Sb–H stretches of SbH₂ with 2 quanta

In SbH₂, take 2 Sb–H bonds that share their Sb atom, and no other motion. With Δrᵢ a bond's extension and Morse parameters a = 1.4 Å⁻¹, let xᵢ = aᵢΔrᵢ ∈ ℝ, pᵢ = −i∂/∂xᵢ and yᵢ = 1 − exp(−xᵢ). Masses, angles and B3LYP/def2-TZVPP force constants, rounded, give in cm⁻¹

H = 33.1(p₁² + p₂²) + 27900(y₁² + y₂²) − 140y₁y₂.

With eigenvalues E₀ ≤ E₁ ≤ … counted by multiplicity, enclose the cluster E₃ to E₅, in which the bonds share 2 quanta. All claims are about this model, not about experiment.

Bounds, including derived ones and the highest Ritz value, are rounded outwards (lower ones down, upper ones up), and the fraction paid for each cross term is rounded up. Percentages come from the printed numbers.

Uncoupled, the Morse levels are 1921.968(v + ½) − 33.1(v + ½)². In products of those states the cluster's diagonal energies are 5550.5 for |20⟩, |02⟩; 5616.6 for |11⟩. Moving one quantum gives elements such as ⟨20|H|11⟩ = −3.1; for harmonic bonds 1 and 2 with a single quantum it would be −70/29.03 = −2.4, where 29.03 is √(27900/33.1). The eigenvalues of this block are the usual local-mode estimate, and are not bounds.

To count levels, pay for each cross term out of its two squares (2|ab| ≤ a² + b²). That leaves 1 of the pᵢ² terms and 0.997 of the yᵢ² terms, so H is at least a sum of Morse oscillators with levels 1919.083(v + ½) − 33.1(v + ½)². It gives E₃ ≥ 5542, which is 8.16 too low. But it has just 6 states with at most 2 quanta, and the lowest of the others, |03⟩, proves E₆ ≥ 7262.5.

That is 1646 above the highest Ritz value in those 6 products, 5616.88, so Temple's inequality, with that Ritz vector's variance, gives E₅ ≥ 5616.86. For the other levels it would divide by spacings inside the cluster. Lehmann's method needs only the outer gap: if (H − λ)(H − 7262.5) is negative on a j-dimensional space, then E_(6−j) > λ. The table gives the distance between Lehmann's and Ritz's bounds before rounding (but with their floating-point margins), for three levels and for the widest in the cluster, which is also given relative to the cluster's spread of 66.7.

quanta in the basis | functions | E₀ | E₃ | E₅ | widest | widest/spread | time
≤ 2 | 6 | 7.2×10⁻⁵ | 0.010 | 0.016 | 0.016 | 0.024% | 10 ms
≤ 4 | 15 | 4.3×10⁻⁷ | 0.0010 | 0.0012 | 0.0012 | 0.0018% | 20 ms
≤ 6 | 28 | 1.7×10⁻⁸ | 1.5×10⁻⁵ | 1.3×10⁻⁵ | 1.5×10⁻⁵ | 2.2×10⁻⁵% | 20 ms
≤ 8 | 45 | 1.8×10⁻⁸ | 3.0×10⁻⁷ | 2.2×10⁻⁷ | 3.0×10⁻⁷ | 4.5×10⁻⁷% | 30 ms

The best enclosures are 1905.37463 ≤ E₀ ≤ 1905.37464 and the following. The last column is the Ritz state's weight on products with all quanta in one bond, uncertified.

level | enclosure | block's eigenvalue | which is | weight
E₃ | [5550.16378, 5550.16379] | 5550.16896 | too high | 1.00
E₄ | [5550.61807, 5550.61808] | 5550.62421 | too high | 1.00
E₅ | [5616.87173, 5616.87174] | 5616.87756 | too high | 0.004

The same calculation encloses the lower clusters. The lowest 2 levels of a cluster span [4.5729, 4.5730] with 1 quantum and [0.45428, 0.45430] with 2. So for these Sb–H bonds the span provably shrinks from 1 to 2 quanta.

Gaps and ratios use the printed bounds unless stated. Intermediate decimals and uncertified values are each rounded from full precision.